Bounds on the pair-binding energy of a seven-site cluster with 10 bonds in the attractive Hubbard model

The seven sites have one orbital each, and the 10 bonds are 1–2–3–4–5–6, 1–4, 1–6, 2–4, 2–5 and 5–7. The Hamiltonian is H = −t Σ hᵢⱼ + U Σ nᵢ↑nᵢ↓, where hᵢⱼ = Σσ (c†ᵢσ cⱼσ + h.c.) hops along a bond. Here t = 1 and U = −6, so energies are in units of t.

E(N) is the lowest energy of this finite lattice model with N electrons and any spin. We bound Δ = E(8) + E(6) − 2E(7).

Bounds are rounded outwards (lower ones down, upper ones up). Differences and percentages come from the printed numbers.

The one-electron levels are −3.2414, −1, −0.5825, 0.5408, 0.7836, 1 and 2.4995, so seven free electrons leave an open shell, with one in the orbital at 0.5408. Site by site, the frontier orbital is (0.49, 0.13, −0.50, 0.13, −0.20, −0.54, 0.38) at 0.5408.

energy | N = 6 | N = 7 | N = 8 | second difference
free electrons | −9.6478 | −9.1070 | −8.5662 | 0.0000
least interaction energy | −18 | −18 | −24 | −6
best determinant found (upper bounds) | −20.989 | −22.270 | −26.703 | −3.152
Lanczos vector (upper bounds) | −21.739 | −23.006 | −27.456 | −3.183

The Lanczos vectors have spins 0, 1/2 and 0. To prove Δ < 0, a lower bound on E(7) must exceed the mean of its neighbours' upper bounds, −24.5975. For each N we minimize ⟨H⟩ over moments for which ⟨A†B⟩ is a positive semidefinite matrix and ⟨A†(Σnᵢ − N)⟩ = 0, averaging over the symmetry (2↔4), and verify the dual solution in interval arithmetic. For N = 7 every multiplet has a member with total Sᶻ = ½, so that is fixed too. Rung 0 draws A and B from 1, cᵢσ, nᵢ, nᵢ↑nᵢ↓, cᵢ↑cᵢ↓ and the spins Sᵢ, and each later rung adds a family, all together with adjoints, spin-rotated images and i ↔ j.

rung | added | most moments | seconds | E(6) ≥ | E(7) ≥ | E(8) ≥ | Δ ≥ | Δ ≤
0 | – | 223 | 0.1 | −27.648 | −27.108 | −32.567 | −14.203 | 5.021
1 | nᵢ↓cᵢ↑ on the 7 sites | 317 | 0.1 | −22.460 | −24.158 | −28.306 | −4.754 | −0.879
2 | c†ⱼ↓cᵢ↑cᵢ↓ on the 10 bonds | 704 | 0.4 | −22.341 | −23.896 | −28.117 | −4.446 | −1.403
3 | nᵢcⱼ↑ on the 10 bonds | 1247 | 1.3 | −21.910 | −23.461 | −27.624 | −3.522 | −2.273
4 | c†c and cc on all 21 pairs (the D, Q and G conditions) | 2070 | 5.5 | −21.856 | −23.361 | −27.573 | −3.417 | −2.473
5 | c†ₖ↓cᵢ↑cᵢ↓ on the 8 pairs i, k two bonds apart | 2592 | 9.2 | −21.832 | −23.304 | −27.551 | −3.371 | −2.587
6 | nᵢcₖ↑ on the 8 pairs i, k two bonds apart | 3060 | 20 | −21.814 | −23.266 | −27.534 | −3.336 | −2.663
7 | Sᶻᵢcⱼ↑ + S⁻ᵢcⱼ↓ on the 10 bonds | 4055 | 39 | −21.796 | −23.217 | −27.520 | −3.304 | −2.761

Rung 1 is the first to prove Δ < 0, so no chemical potential makes N = 7 the ground state. Moving one electron between two separate copies that hold 7 each lowers their total energy by 2.761 to 3.304. The last brackets on the three energies are 0.057, 0.211 and 0.064 wide, which makes that on Δ 0.543 wide, or 17% of the trial states' |Δ|.

Rung 5 gives these bounds when it is told less about the sector. With only the mean number fixed, it admits an equal mixture of 6 and 8 electrons, so no list of operators could prove Δ < 0.

rung 5 with | E(6) ≥ | E(7) ≥ | E(8) ≥ | Δ ≥ | Δ ≤
no condition on Sᶻ | −21.832 | −24.739 | −27.551 | −3.371 | 0.283
only ⟨Σnᵢ⟩ = N | −21.833 | −24.740 | −27.554 | −3.375 | 0.285

These are some of the last rung's uncertified moments, with the symmetry-averaged trial states' in brackets.

moment | N = 6 | N = 7 | N = 8
⟨n₁⟩ | 0.902 (0.868) | 1.151 (1.009) | 1.259 (1.252)
⟨n₂⟩ | 0.618 (0.622) | 0.602 (0.538) | 0.686 (0.666)
⟨n₃⟩ | 0.784 (0.739) | 1.153 (1.302) | 1.373 (1.379)
⟨n₅⟩ | 0.936 (0.911) | 1.008 (0.942) | 1.004 (0.985)
⟨n₆⟩ | 1.084 (1.132) | 1.286 (1.612) | 1.437 (1.451)
⟨n₇⟩ | 1.058 (1.105) | 1.200 (1.060) | 1.554 (1.599)
Σ⟨nᵢ↑nᵢ↓⟩ | 2.517 (2.512) | 2.732 (2.696) | 3.583 (3.580)

Around other electron numbers, rung 5 gives:

N | E(N) ≥ | E(N) ≤ | Δ ≥ | trial Δ | Δ ≤
3 | −10.655 | −10.653 | – | – | –
4 | −15.479 | −15.418 | 2.938 | 3.178 | 3.300
5 | −17.243 | −17.005 | −3.301 | −3.147 | −2.671
6 | −21.832 | −21.739 | 2.931 | 3.467 | 3.653
7 | −23.304 | −23.006 | −3.371 | −3.183 | −2.587
8 | −27.551 | −27.456 | 2.841 | 3.248 | 3.438
9 | −28.767 | −28.658 | −3.162 | −3.030 | −2.812
10 | −32.927 | −32.890 | 3.384 | 3.502 | 3.576
11 | −33.629 | −33.620 | – | – | –